Raising a lower bound one three-body moment at a time: 6 electrons in 5 orbitals of methyl hypochlorite with its O–Cl bond stretched to 1.95 Å

Methyl hypochlorite (CH₃ClO, SMILES COCl), with its O–Cl bond stretched from 1.71 to 1.95 Å. Bond lengths in Å: C–O 1.40. We keep 6 electrons in 5 atom-centred combinations of RHF/6-31G* orbitals, and freeze the other 28. They are 1 = sp(C→O), 2 = sp(O→C), 3 = p(O→Cl), 4 = p(Cl→O), 5 = pz(O).

Let a_p and b_p remove an up and a down electron from orbital p, and E_pq = a_p†a_q + b_p†b_q. Then H = Σ h_pq E_pq + ½ Σ (pq|rs) (E_pq E_rs − δ_qr E_ps) is defined by these rounded integrals, with h_pq = h_qp and (pq|rs) = (qp|rs) = (rs|pq). Any others are set to zero. That can drop small repulsion integrals, apart from their mean field, which we add to h. With that and the rounding, this H is only a model of the active space. Energies are in millihartree.
h11 = −2461, h22 = −4128, h33 = −3732, h44 = −2103, h55 = −3601, h12 = −523, h13 = −11, h14 = −32, h23 = −104, h24 = −63, h34 = −167
(11|11) = 750, (11|22) = 536, (11|33) = 411, (11|44) = 229, (11|55) = 419, (22|22) = 1067, (22|33) = 801, (22|44) = 306, (22|55) = 787, (33|33) = 854, (33|44) = 353, (33|55) = 729, (44|44) = 575, (44|55) = 305, (55|55) = 785
(12|12) = 17, (13|13) = 5, (14|14) = 2, (15|15) = 8, (23|23) = 80, (25|25) = 82, (34|34) = 11, (35|35) = 44, (45|45) = 2
(11|12) = 32, (11|13) = −11, (11|14) = −10, (11|23) = −8, (11|24) = 7, (22|12) = 20, (22|13) = 7, (22|14) = −3, (22|23) = −2, (22|24) = 9, (22|34) = −17, (33|12) = −2, (33|13) = 16, (33|23) = 18, (33|24) = 9, (33|34) = −7, (44|12) = 4, (44|13) = 12, (44|14) = −2, (44|23) = 22, (44|34) = 18, (55|12) = 2, (55|13) = 11, (55|14) = −2, (55|23) = −5, (55|24) = 7, (55|34) = −12
(12|13) = −2, (12|23) = 2, (12|34) = 2, (13|23) = 3, (14|23) = 3, (15|25) = 8, (15|35) = 2, (23|24) = −4, (23|34) = 9, (25|35) = 12

E₀ is the lowest energy of this finite-basis H for N↑ = 3 up and N↓ = 3 down electrons. Write u_p = a_p†a_p and d_p = b_p†b_p for the occupations. ⟨H⟩ is linear in the moments, the expectation values of normal-ordered products, which make up the reduced density matrices (RDMs). As H is real, we can take the state to be real, so that a product and its adjoint have the same moment. We also average every state over exchanging up and down, so that ⟨d1⟩ = ⟨u1⟩ and so on. Minimizing ⟨H⟩ over all values of the moments that meet a chosen set of necessary conditions is a semidefinite program, and gives a lower bound (the variational 2-RDM method, or bootstrap).

The N-representability conditions that we impose are:
- Sum rules: ⟨(N↑ − 3)X⟩ = ⟨(N↓ − 3)X⟩ = 0, where X is 1, a_p†a_q or b_p†b_q.
- Products of occupations have the moments of some probability distribution over determinants. Any other moment has the box bounds ±0.5.
- The square O†O has ⟨O†O⟩ ≥ 0 for every real combination O of the operators in a chosen basis, so that their moment matrix ⟨A†B⟩ is positive semidefinite. It has a block for each way of changing N↑ and N↓, up to exchanging them: a†a (with b†b and 1), a†b, aa, ba, a†a†, a†b†, a and a†. Complete blocks give the P (pair), Q (hole pair) and G (particle–hole) conditions.

This H is small enough to diagonalize, so we do that first. To make a trial state, we take the main kets of the exact lowest state, and optimize and round their amplitudes. This trial state, which we don't normalize, gives an upper bound. In its kets, pq creates the singlet pair a_p†b_q† + a_q†b_p†, and pp creates a_p†b_p†.
ψ = 50|22 34 55⟩ + 42|12 34 55⟩ + 35|22 44 55⟩ + 31|22 33 55⟩ + 29|12 33 55⟩ + 25|12 44 55⟩ + 24|11 34 55⟩ + 20|11 33 55⟩ + 12|11 44 55⟩ − 6|14 22 55⟩ − 4|13 22 55⟩ + 3|11 24 55⟩ + 2|11 23 55⟩ − 2|12 33 44⟩ + 2|14 23 55⟩ − 2|22 33 44⟩ − |23 44 55⟩
Its energy is U ≈ −13047.304, and its correlation energy, counted from the determinant of its most occupied natural orbitals, is 59. The orbitals hold 0.71, 1.30, 1.02, 0.98 and 2.00 electrons, each rounded separately. By the gap we mean U minus the lower bound, and by a gain or loss a rise or fall of the lower bound.

Let T be a product that moves one or two electrons, and let Π project on a pattern of occupations of some spin orbitals that T leaves alone, its spectators. The Cauchy–Schwarz inequality gives |⟨ΠT⟩| ≤ √(⟨ΠT†T⟩⟨ΠTT†⟩), which is the condition from a 2×2 moment matrix. For T = a1†a2, say, T†T = u2(1 − u1) and TT† = u1(1 − u2). So the right side has the probabilities of the determinants that ΠT acts on and leads to, and our distribution gives both. With one spectator for a T that moves two electrons, or two for a T that moves one, the left sides for all the patterns share a single new three-body moment z: the average of T times the spectators' occupations. Each confines z to an interval, and if the intervals don't meet, the minimizer is ruled out.

We start with these operators in the basis:
Complete blocks: a†a†, a†b†
The bound is then −13188.8.

At each step we add one three-body moment with its inequalities. A candidate's conflict is the highest lower end of its intervals minus the lowest upper end, which is never positive in a true state. We work it out for every new moment whose patterns can all occur. Where it is positive, we shortlist the moments with the largest conflicts, the best by a cheap score that uses ψ, and a few at random. We try each candidate by solving again, and keep the best. Those that we show or work through are picked afterwards: the winner, and a random sample of the others. Choices are made before rounding, and ties or very near ties are broken arbitrarily. Gains, losses and computed bounds follow from the rounded gaps, so a very small gain or loss shows as zero. Moments, matrix entries, weights and other diagnostics are each rounded from unrounded values, so they can disagree in the last digits, or show as zero when small. Numbers are computed in floating point unless they are called proved. Proved bounds are rounded outwards, and the windows between them come from the printed numbers, as do percentages. By the minimizer we mean the optimal moments, taken near their analytic centre if they aren't unique.

Step 1. The gap is 141.5. We try 21 candidates, and show 9.
The off-diagonal moments that lower the minimizer's energy most, relative to ψ, are ⟨a2†b3†b2a3⟩ = −0.14 (−0.01 in ψ; coefficient 160 in ⟨H⟩, counting every term with this moment), ⟨a2†b2†b3a3⟩ = −0.10 (0.00 in ψ; coefficient 160 in ⟨H⟩), ⟨d4a2†a3⟩ = −0.11 (0.01 in ψ; coefficient 88 in ⟨H⟩) and ⟨a2†a3⟩ = 0.043 (0.023 in ψ; coefficient −416 in ⟨H⟩).
The minimizer's likeliest determinants, leaving out mirror images, have these probabilities (and in ψ): u1u4u5d2d3d5 0.15 (0.094), u1u3u5d2d4d5 0.14 (0.086), u2u3u5d2d4d5 0.086 (0.13), u2u4u5d2d4d5 0.085 (0.066), u1u3u5d1d3d5 0.049 (0.021), u1u3u5d2d3d5 0.025 (0.045), u1u3u5d3d4d5 0.017 (0.0000).
(a) Take T = a1†a2 and z = ⟨u3d1T⟩. The minimizer has ⟨T⟩ = 0.467 (0.4682 in ψ; coefficient −2092 in ⟨H⟩), ⟨d1T⟩ = 0.176 (0.154 in ψ; coefficient 128 in ⟨H⟩) and ⟨u3T⟩ = 0.246 (0.241 in ψ; coefficient −20 in ⟨H⟩).
For u3 = 1 and d1 = 1, |z| ≤ √(0.176 × 0.0486) = 0.092.
For u3 = 1 and d1 = 0, |⟨u3T⟩ − z| ≤ √(0.0861 × 0.182) = 0.125, so 0.121 ≤ z ≤ 0.371.
For u3 = 0 and d1 = 1, |⟨d1T⟩ − z| ≤ √(0.15 × 0) = 0.000, so 0.176 ≤ z ≤ 0.176.
For u3 = 0 and d1 = 0, |⟨T⟩ − ⟨d1T⟩ − ⟨u3T⟩ + z| ≤ √(0.171 × 0.1506) = 0.160, so −0.205 ≤ z ≤ 0.115.
The conflict is 0.084, and adding z gains 24.3.
(b) Take T = a3†a4 and z = ⟨d2d4T⟩. The minimizer has ⟨T⟩ = 0.442 (0.456 in ψ; coefficient −668 in ⟨H⟩), ⟨d2T⟩ = 0.265 (0.297 in ψ; coefficient −68 in ⟨H⟩) and ⟨d4T⟩ = 0.247 (0.219 in ψ; coefficient 72 in ⟨H⟩).
For d2 = 1 and d4 = 1, |z| ≤ √(0.0847 × 0.226) = 0.138.
For d2 = 1 and d4 = 0, |⟨d2T⟩ − z| ≤ √(0.251 × 0.0251) = 0.079, so 0.186 ≤ z ≤ 0.344.
For d2 = 0 and d4 = 1, |⟨d4T⟩ − z| ≤ √(0 × 0.17) = 0.000, so 0.247 ≤ z ≤ 0.247.
For d2 = 0 and d4 = 0, |⟨T⟩ − ⟨d2T⟩ − ⟨d4T⟩ + z| ≤ √(0.140 × 0.0737) = 0.102, so −0.032 ≤ z ≤ 0.172.
The conflict is 0.109, and adding z gains 32.2.
Other candidates:
T | spectators | conflict | gain
a1†a2 | d1, d3 | 0.086 | 21.6
a2†a3 | u1, d4 | 0.17 | 8.7
a2†a3 | u4, d4 | 0.17 | 8.7
a1†b2†b3a4 | d1 | 0.34 | 16.2
a1†b2†b3a4 | d4 | 0.34 | 16.0
a1†b2†b4a3 | u4 | 0.35 | 16.4
a1†b2†b4a3 | d3 | 0.35 | 16.6
We keep T = a3†a4 with spectators d2 and d4.

Step 2. The gap is 109.3. We try 21 candidates, and show 7.
Take T = a1†a2 and z = ⟨u5d1T⟩. The minimizer has ⟨T⟩ = 0.468 (0.4682 in ψ; coefficient −2092 in ⟨H⟩), ⟨d1T⟩ = 0.166 (0.154 in ψ; coefficient 128 in ⟨H⟩) and ⟨u5T⟩ = 0.468 (0.4680 in ψ; coefficient −24 in ⟨H⟩).
For u5 = 1 and d1 = 1, |z| ≤ √(0.331 × 0.0285) = 0.097.
For u5 = 1 and d1 = 0, |⟨u5T⟩ − z| ≤ √(0.2633 × 0.348) = 0.303, so 0.165 ≤ z ≤ 0.771.
For u5 = 0 and d1 = 1, |⟨d1T⟩ − z| ≤ √(0.00000076 × 0) = 0.000, so 0.166 ≤ z ≤ 0.166.
For u5 = 0 and d1 = 0, |⟨T⟩ − ⟨d1T⟩ − ⟨u5T⟩ + z| ≤ √(0.00000083 × 0.00000060) = 0.000, so 0.166 ≤ z ≤ 0.166.
The conflict is 0.069, and adding z gains 12.9.
Other candidates:
T | spectators | conflict | gain
a1†a2 | u4, d1 | 0.092 | 25.1
a1†a2 | d1, d4 | 0.091 | 18.1
a1†a2 | d1, d5 | 0.069 | 12.9
a2†a4 | d3, d4 | 0.17 | 6.1
a1†b2†b4a3 | d3 | 0.32 | 12.6
a1†b3†b2a4 | u5 | 0.15 | 5.1
We keep T = a1†a2 with spectators u4 and d1.

Step 3. The gap is 84.2. We try 20 candidates, and show 9.
Off the diagonal, the energy is lowered most by ⟨a2†b3†b2a3⟩ = −0.15 (−0.01 in ψ; coefficient 160 in ⟨H⟩), ⟨a2†b2†b3a3⟩ = −0.13 (0.00 in ψ; coefficient 160 in ⟨H⟩), ⟨d4a2†a3⟩ = −0.08 (0.01 in ψ; coefficient 88 in ⟨H⟩) and ⟨a1†a2⟩ = 0.472 (0.468 in ψ; coefficient −2092 in ⟨H⟩).
Take T = a1†b1†b4a3 and z = ⟨d2T⟩. The minimizer has ⟨T⟩ = 0.33 (0.00 in ψ; coefficient 0 in ⟨H⟩).
For d2 = 1, |z| ≤ √(0.11 × 0) = 0.00.
For d2 = 0, |⟨T⟩ − z| ≤ √(0 × 0.023) = 0.00, so 0.33 ≤ z ≤ 0.33.
The conflict is 0.33, and adding z gains 11.4.
Other candidates:
T | spectators | conflict | gain
a1†a4 | d1, d2 | 0.18 | 4.0
a1†a4 | d3, d4 | 0.18 | 3.9
a2†a3 | u1, d4 | 0.10 | 4.3
a2†a4 | u1, d1 | 0.11 | 4.2
a2†a4 | u1, d4 | 0.12 | 7.8
a2†a4 | d1, d4 | 0.16 | 2.7
a1†b1†b4a3 | u2 | 0.31 | 11.4
a1†b4†b3a4 | d1 | 0.0069 | 0.0
We keep T = a1†b1†b4a3 with spectator d2.

Step 4. The gap is 72.8. We try 18 candidates, and show 6.
The minimizer's likeliest determinants, leaving out mirror images, have these probabilities (and in ψ): u2u3u5d2d4d5 0.13 (0.13), u1u4u5d2d3d5 0.10 (0.094), u1u3u5d2d4d5 0.093 (0.086), u2u4u5d2d4d5 0.087 (0.066), u1u3u5d2d3d5 0.050 (0.045), u1u3u5d1d3d5 0.037 (0.021), u1u3u5d1d4d5 0.031 (0.031).
(a) Take T = a2†a4 and z = ⟨d1d2T⟩. The minimizer has ⟨T⟩ = 0.039 (0.025 in ψ; coefficient −252 in ⟨H⟩), ⟨d1T⟩ = −0.053 (0.00 in ψ; coefficient 28 in ⟨H⟩) and ⟨d2T⟩ = −0.010 (0.020 in ψ; coefficient 36 in ⟨H⟩).
For d1 = 1 and d2 = 1, |z| ≤ √(0.0067 × 0) = 0.000.
For d1 = 1 and d2 = 0, |⟨d1T⟩ − z| ≤ √(0.0312 × 0.151) = 0.069, so −0.122 ≤ z ≤ 0.016.
For d1 = 0 and d2 = 1, |⟨d2T⟩ − z| ≤ √(0.1262 × 0.136) = 0.131, so −0.141 ≤ z ≤ 0.121.
For d1 = 0 and d2 = 0, |⟨T⟩ − ⟨d1T⟩ − ⟨d2T⟩ + z| ≤ √(0 × 0.0060) = 0.000, so −0.102 ≤ z ≤ −0.102.
The conflict is 0.102, and adding z gains 2.4.
(b) Take T = a1†b3†b1a4 and z = ⟨u2T⟩. The minimizer has ⟨T⟩ = 0.29 (0.00 in ψ; coefficient 0 in ⟨H⟩).
For u2 = 1, |z| ≤ √(0.026 × 0.0058) = 0.01.
For u2 = 0, |⟨T⟩ − z| ≤ √(0.0058 × 0.050) = 0.02, so 0.27 ≤ z ≤ 0.31.
The conflict is 0.26, and adding z gains 9.7.
Other candidates:
T | spectators | conflict | gain
a2†a3 | u1, d4 | 0.13 | 6.2
a2†a4 | u1, d4 | 0.11 | 7.0
a2†a4 | d3, d4 | 0.10 | 2.4
a1†b4†b2a3 | u4 | 0.19 | 13.0
We keep T = a1†b4†b2a3 with spectator u4.

Step 5. The gap is 59.8. We try 18 candidates, and show 8.
Off the diagonal, the energy is lowered most by ⟨d4a2†a3⟩ = −0.17 (0.01 in ψ; coefficient 88 in ⟨H⟩), ⟨a2†b2†b3a3⟩ = −0.09 (0.00 in ψ; coefficient 160 in ⟨H⟩), ⟨a2†b3†b2a3⟩ = −0.09 (−0.01 in ψ; coefficient 160 in ⟨H⟩) and ⟨a2†a3⟩ = 0.042 (0.023 in ψ; coefficient −416 in ⟨H⟩).
(a) Take T = a2†a3 and z = ⟨u1d4T⟩. The minimizer has ⟨T⟩ = 0.04 (0.023 in ψ; coefficient −416 in ⟨H⟩), ⟨u1T⟩ = 0.04 (0.025 in ψ; coefficient −24 in ⟨H⟩) and ⟨d4T⟩ = −0.17 (0.01 in ψ; coefficient 88 in ⟨H⟩).
For u1 = 1 and d4 = 1, |z| ≤ √(0.12 × 0.0084) = 0.03.
For u1 = 1 and d4 = 0, |⟨u1T⟩ − z| ≤ √(0.093 × 0) = 0.00, so 0.04 ≤ z ≤ 0.04.
For u1 = 0 and d4 = 1, |⟨d4T⟩ − z| ≤ √(0 × 0.11) = 0.00, so −0.17 ≤ z ≤ −0.17.
For u1 = 0 and d4 = 0, |⟨T⟩ − ⟨u1T⟩ − ⟨d4T⟩ + z| ≤ √(0.0076 × 0.21) = 0.04, so −0.21 ≤ z ≤ −0.13.
The conflict is 0.21, and adding z gains 15.1.
(b) Take T = a2†a4 and z = ⟨u1d4T⟩. The minimizer has ⟨T⟩ = 0.051 (0.025 in ψ; coefficient −252 in ⟨H⟩), ⟨u1T⟩ = 0.030 (0.022 in ψ; coefficient 28 in ⟨H⟩) and ⟨d4T⟩ = 0.201 (0.01 in ψ; coefficient 0 in ⟨H⟩).
For u1 = 1 and d4 = 1, |z| ≤ √(0.021 × 0.0084) = 0.013.
For u1 = 1 and d4 = 0, |⟨u1T⟩ − z| ≤ √(0.14 × 0) = 0.000, so 0.030 ≤ z ≤ 0.030.
For u1 = 0 and d4 = 1, |⟨d4T⟩ − z| ≤ √(0 × 0.23) = 0.000, so 0.201 ≤ z ≤ 0.201.
For u1 = 0 and d4 = 0, |⟨T⟩ − ⟨u1T⟩ − ⟨d4T⟩ + z| ≤ √(0.0076 × 0.065) = 0.022, so 0.158 ≤ z ≤ 0.202.
The conflict is 0.188, and adding z gains 11.6.
Other candidates:
T | spectators | conflict | gain
a1†a3 | d1, d2 | 0.25 | 7.6
a1†a4 | u3, d3 | 0.10 | 2.3
a2†a3 | d3, d4 | 0.22 | 10.4
a2†a4 | d1, d2 | 0.24 | 9.3
a2†a4 | d1, d4 | 0.32 | 9.1
a2†a4 | d3, d4 | 0.24 | 9.2
We keep T = a2†a3 with spectators u1 and d4.

Step 6. The gap is 44.7. We try 15 candidates, and show 10.
(a) Take T = a1†a3 and z = ⟨d1d2T⟩. The minimizer has ⟨T⟩ = −0.032 (−0.0342 in ψ; coefficient −44 in ⟨H⟩), ⟨d1T⟩ = 0.063 (−0.01 in ψ; coefficient −44 in ⟨H⟩) and ⟨d2T⟩ = −0.029 (−0.024 in ψ; coefficient 28 in ⟨H⟩).
For d1 = 1 and d2 = 1, |z| ≤ √(0.0054 × 0.00038) = 0.001.
For d1 = 1 and d2 = 0, |⟨d1T⟩ − z| ≤ √(0.153 × 0.0264) = 0.064, so −0.001 ≤ z ≤ 0.127.
For d1 = 0 and d2 = 1, |⟨d2T⟩ − z| ≤ √(0.143 × 0.1323) = 0.138, so −0.167 ≤ z ≤ 0.109.
For d1 = 0 and d2 = 0, |⟨T⟩ − ⟨d1T⟩ − ⟨d2T⟩ + z| ≤ √(0.000015 × 0.0047) = 0.000, so 0.066 ≤ z ≤ 0.066.
The conflict is 0.065, and adding z gains 0.8.
(b) Take T = a2†b2†b3a3 and z = ⟨u1T⟩. The minimizer has ⟨T⟩ = −0.084 (0.00 in ψ; coefficient 160 in ⟨H⟩).
For u1 = 1, |z| ≤ √(0.063 × 0.00034) = 0.005.
For u1 = 0, |⟨T⟩ − z| ≤ √(0 × 0.12) = 0.000, so −0.084 ≤ z ≤ −0.084.
The conflict is 0.079, and adding z gains 6.6.
Other candidates:
T | spectators | conflict | gain
a1†a2 | d1, d4 | 0.0065 | 1.3
a2†a3 | u4, d3 | 0.039 | 0.9
a1†b2†b3a3 | u5 | 0.10 | 4.5
a1†b2†b3a3 | d1 | 0.10 | 5.5
a1†b2†b3a3 | d4 | 0.10 | 5.5
a1†b2†b3a3 | d5 | 0.10 | 4.5
a1†b2†b4a3 | u2 | 0.037 | 0.5
a2†b2†b3a3 | u4 | 0.075 | 5.4
We keep T = a2†b2†b3a3 with spectator u1.

Step 7. The gap is 38.1. We try 18 candidates, and show 11.
Off the diagonal, the energy is lowered most by ⟨a2†b3†b2a3⟩ = −0.09 (−0.01 in ψ; coefficient 160 in ⟨H⟩), ⟨a2†a3⟩ = 0.045 (0.023 in ψ; coefficient −416 in ⟨H⟩), ⟨d3a1†a3⟩ = −0.08 (−0.01 in ψ; coefficient 64 in ⟨H⟩) and ⟨a2†b2†b3a3⟩ = −0.025 (0.000 in ψ; coefficient 160 in ⟨H⟩).
The minimizer's likeliest determinants, leaving out mirror images, have these probabilities (and in ψ): u1u4u5d2d3d5 0.13 (0.094), u2u4u5d2d4d5 0.12 (0.066), u1u3u5d2d4d5 0.11 (0.086), u2u3u5d2d4d5 0.11 (0.13), u1u3u5d1d3d5 0.060 (0.021), u2u3u5d2d3d5 0.041 (0.051), u1u4u5d1d4d5 0.024 (0.0077).
(a) Take T = a2†a3 and z = ⟨u1d3T⟩. The minimizer has ⟨T⟩ = 0.045 (0.023 in ψ; coefficient −416 in ⟨H⟩), ⟨u1T⟩ = 0.031 (0.025 in ψ; coefficient −24 in ⟨H⟩) and ⟨d3T⟩ = 0.070 (0.01 in ψ; coefficient 72 in ⟨H⟩).
For u1 = 1 and d3 = 1, |z| ≤ √(0.084 × 0.0036) = 0.017.
For u1 = 1 and d3 = 0, |⟨u1T⟩ − z| ≤ √(0.112 × 0.0016) = 0.013, so 0.018 ≤ z ≤ 0.044.
For u1 = 0 and d3 = 1, |⟨d3T⟩ − z| ≤ √(0.00183 × 0.22) = 0.020, so 0.050 ≤ z ≤ 0.090.
For u1 = 0 and d3 = 0, |⟨T⟩ − ⟨u1T⟩ − ⟨d3T⟩ + z| ≤ √(0.0036 × 0.116) = 0.020, so 0.036 ≤ z ≤ 0.076.
The conflict is 0.033, and adding z gains 0.5.
(b) Take T = a2†a3 and z = ⟨u4d3T⟩. The minimizer has ⟨T⟩ = 0.045 (0.023 in ψ; coefficient −416 in ⟨H⟩), ⟨u4T⟩ = 0.013 (−0.003 in ψ; coefficient 88 in ⟨H⟩) and ⟨d3T⟩ = 0.070 (0.01 in ψ; coefficient 72 in ⟨H⟩).
For u4 = 1 and d3 = 1, |z| ≤ √(0.0023 × 0.216) = 0.022.
For u4 = 1 and d3 = 0, |⟨u4T⟩ − z| ≤ √(0.0036 × 0.116) = 0.020, so −0.007 ≤ z ≤ 0.033.
For u4 = 0 and d3 = 1, |⟨d3T⟩ − z| ≤ √(0.083 × 0.0036) = 0.017, so 0.053 ≤ z ≤ 0.087.
For u4 = 0 and d3 = 0, |⟨T⟩ − ⟨u4T⟩ − ⟨d3T⟩ + z| ≤ √(0.112 × 0.0016) = 0.013, so 0.025 ≤ z ≤ 0.051.
The conflict is 0.031, and adding z gains 0.4.
Other candidates:
T | spectators | conflict | gain
a1†a3 | u2, d2 | 0.011 | 0.0
a1†a3 | u4, d2 | 0.011 | 0.0
a1†a3 | d3, d4 | 0.072 | 0.8
a2†a4 | u3, d4 | 0.044 | 0.4
a2†b3†b2a3 | u1 | 0.047 | 2.6
a2†b3†b2a3 | u4 | 0.047 | 2.6
a1†b4†b1a4 | u2 | 0.091 | 1.2
a1†b4†b1a4 | u3 | 0.091 | 1.2
a1†b4†b2a4 | d3 | 0.066 | 1.0
We keep T = a2†b3†b2a3 with spectator u4.

Step 8. The gap is 35.5. We try 17 candidates, and show 8.
(a) Take T = a1†a3 and z = ⟨u2d1T⟩. The minimizer has ⟨T⟩ = −0.039 (−0.034 in ψ; coefficient −44 in ⟨H⟩), ⟨d1T⟩ = 0.091 (−0.01 in ψ; coefficient −44 in ⟨H⟩) and ⟨u2T⟩ = −0.041 (−0.033 in ψ; coefficient 20 in ⟨H⟩).
For u2 = 1 and d1 = 1, |z| ≤ √(0.163 × 0.0018) = 0.017.
For u2 = 1 and d1 = 0, |⟨u2T⟩ − z| ≤ √(0.150 × 0.0044) = 0.026, so −0.067 ≤ z ≤ −0.015.
For u2 = 0 and d1 = 1, |⟨d1T⟩ − z| ≤ √(0.0051 × 0.022) = 0.011, so 0.080 ≤ z ≤ 0.102.
For u2 = 0 and d1 = 0, |⟨T⟩ − ⟨d1T⟩ − ⟨u2T⟩ + z| ≤ √(0.0019 × 0.134) = 0.016, so 0.073 ≤ z ≤ 0.105.
The conflict is 0.095, and adding z gains 2.1.
(b) Take T = a1†a3 and z = ⟨d1d4T⟩. The minimizer has ⟨T⟩ = −0.039 (−0.034 in ψ; coefficient −44 in ⟨H⟩), ⟨d1T⟩ = 0.091 (−0.01 in ψ; coefficient −44 in ⟨H⟩) and ⟨d4T⟩ = −0.058 (−0.024 in ψ; coefficient 48 in ⟨H⟩).
For d1 = 1 and d4 = 1, |z| ≤ √(0.134 × 0.0209) = 0.053.
For d1 = 1 and d4 = 0, |⟨d1T⟩ − z| ≤ √(0.034 × 0.0034) = 0.011, so 0.080 ≤ z ≤ 0.102.
For d1 = 0 and d4 = 1, |⟨d4T⟩ − z| ≤ √(0.116 × 0.0044) = 0.023, so −0.081 ≤ z ≤ −0.035.
For d1 = 0 and d4 = 0, |⟨T⟩ − ⟨d1T⟩ − ⟨d4T⟩ + z| ≤ √(0.0359 × 0.134) = 0.069, so 0.003 ≤ z ≤ 0.141.
The conflict is 0.115, and adding z gains 1.4.
Other candidates:
T | spectators | conflict | gain
a1†a2 | u3, d1 | 0.00026 | 0.0
a1†a3 | d3, d4 | 0.11 | 1.3
a2†a3 | d1, d2 | 0.046 | 0.7
a2†a3 | d1, d3 | 0.068 | 0.5
a1†b3†b2a2 | d1 | 0.013 | 0.0
a1†b3†b2a3 | d1 | 0.029 | 0.7
We keep T = a1†a3 with spectators u2 and d1.

Step 9. The gap is 33.4. We try 16 candidates, and show 6.
Off the diagonal, the energy is lowered most by ⟨a2†a3⟩ = 0.036 (0.023 in ψ; coefficient −416 in ⟨H⟩), ⟨a2†b3†b2a3⟩ = −0.041 (−0.008 in ψ; coefficient 160 in ⟨H⟩), ⟨d1a1†a4⟩ = 0.08 (−0.01 in ψ; coefficient −40 in ⟨H⟩) and ⟨a2†b2†b3a3⟩ = −0.020 (0.000 in ψ; coefficient 160 in ⟨H⟩).
Take T = a2†a4 and z = ⟨d1d2T⟩. The minimizer has ⟨T⟩ = 0.026 (0.0246 in ψ; coefficient −252 in ⟨H⟩), ⟨d1T⟩ = −0.061 (0.00 in ψ; coefficient 28 in ⟨H⟩) and ⟨d2T⟩ = −0.046 (0.02 in ψ; coefficient 36 in ⟨H⟩).
For d1 = 1 and d2 = 1, |z| ≤ √(0.0032 × 0.00053) = 0.001.
For d1 = 1 and d2 = 0, |⟨d1T⟩ − z| ≤ √(0.0244 × 0.167) = 0.064, so −0.125 ≤ z ≤ 0.003.
For d1 = 0 and d2 = 1, |⟨d2T⟩ − z| ≤ √(0.1381 × 0.149) = 0.143, so −0.189 ≤ z ≤ 0.097.
For d1 = 0 and d2 = 0, |⟨T⟩ − ⟨d1T⟩ − ⟨d2T⟩ + z| ≤ √(0.0011 × 0.0032) = 0.002, so −0.135 ≤ z ≤ −0.131.
The conflict is 0.130, and adding z gains 3.0.
Other candidates:
T | spectators | conflict | gain
a1†a3 | u2, d2 | 0.027 | 0.3
a1†a4 | u3, d2 | 0.082 | 1.2
a1†a4 | d1, d2 | 0.18 | 3.0
a2†a4 | d1, d4 | 0.11 | 1.7
a1†b5†b3a5 | u2 | 0.00043 | 0.0
We keep T = a2†a4 with spectators d1 and d2.

Step 10. The gap is 30.4. We try 19 candidates, and show 7.
The minimizer's likeliest determinants, leaving out mirror images, have these probabilities (and in ψ): u1u4u5d2d3d5 0.14 (0.094), u2u4u5d2d4d5 0.11 (0.066), u2u3u5d2d4d5 0.11 (0.13), u1u3u5d2d4d5 0.10 (0.086), u1u3u5d1d3d5 0.064 (0.021), u2u3u5d2d3d5 0.040 (0.051), u1u3u5d2d3d5 0.028 (0.045).
(a) Take T = a1†a2 and z = ⟨d1d4T⟩. The minimizer has ⟨T⟩ = 0.4634 (0.468 in ψ; coefficient −2092 in ⟨H⟩), ⟨d1T⟩ = 0.1527 (0.1537 in ψ; coefficient 128 in ⟨H⟩) and ⟨d4T⟩ = 0.2098 (0.224 in ψ; coefficient 16 in ⟨H⟩).
For d1 = 1 and d4 = 1, |z| ≤ √(0.1355 × 0.02465) = 0.0578.
For d1 = 1 and d4 = 0, |⟨d1T⟩ − z| ≤ √(0.1290 × 0.06462) = 0.0913, so 0.0614 ≤ z ≤ 0.2440.
For d1 = 0 and d4 = 1, |⟨d4T⟩ − z| ≤ √(0.2210 × 0.1011) = 0.1495, so 0.0603 ≤ z ≤ 0.3593.
For d1 = 0 and d4 = 0, |⟨T⟩ − ⟨d1T⟩ − ⟨d4T⟩ + z| ≤ √(0.1476 × 0.1628) = 0.1550, so −0.2559 ≤ z ≤ 0.0541.
The conflict is 0.0073, and adding z gains 2.5.
(b) Take T = a1†b3†b2a3 and z = ⟨u4T⟩. The minimizer has ⟨T⟩ = 0.080 (0.00 in ψ; coefficient 12 in ⟨H⟩).
For u4 = 1, |z| ≤ √(0.0059 × 0.00088) = 0.002.
For u4 = 0, |⟨T⟩ − z| ≤ √(0.108 × 0.0051) = 0.023, so 0.057 ≤ z ≤ 0.103.
The conflict is 0.055, and adding z gains 2.0.
Other candidates:
T | spectators | conflict | gain
a3†a4 | d1, d2 | 0.017 | 0.2
a1†b3†b1a3 | u4 | 0.077 | 0.4
a1†b3†b2a3 | u2 | 0.055 | 2.0
a1†b3†b2a3 | d5 | 0.054 | 1.3
a1†b4†b2a2 | d1 | 0.023 | 0.2
We keep T = a1†a2 with spectators d1 and d4.

With 10 three-body moments, the bound is −13075.15 and the gap is 27.85. We stop here to keep the program small. This is what each of the earlier moments is now worth:
T | spectators | gain when added | loss if removed now
a3†a4 | d2, d4 | 32.2 | 28.9
a1†a2 | u4, d1 | 25.1 | 7.1
a1†b1†b4a3 | d2 | 11.4 | 3.6
a1†b4†b2a3 | u4 | 13.0 | 8.7
a2†a3 | u1, d4 | 15.1 | 9.2
a2†b2†b3a3 | u1 | 6.6 | 9.6
a2†b3†b2a3 | u4 | 2.6 | 4.8
a1†a3 | u2, d1 | 2.1 | 5.0
a2†a4 | d1, d2 | 3.0 | 2.02
For comparison, complete P, Q and G conditions with our distribution over determinants but none of these inequalities would leave a gap of 3.48. Adding the T1 and T2 conditions as well, ⟨O†O + OO†⟩ ≥ 0 for every cubic O, would leave 1.346.

The sum-of-squares certificate for the conditions that we chose, rounded to rational numbers and verified in exact arithmetic, proves E₀ ≥ −13075.16.

With the trial state, we have proved −13075.16 ≤ E₀ ≤ −13047.30, a window of 27.86, or 47% of ψ's correlation energy. Our earlier diagonalization gave E₀ ≈ −13048.64, so the lower bound is off by 26.52 and the upper by 1.34.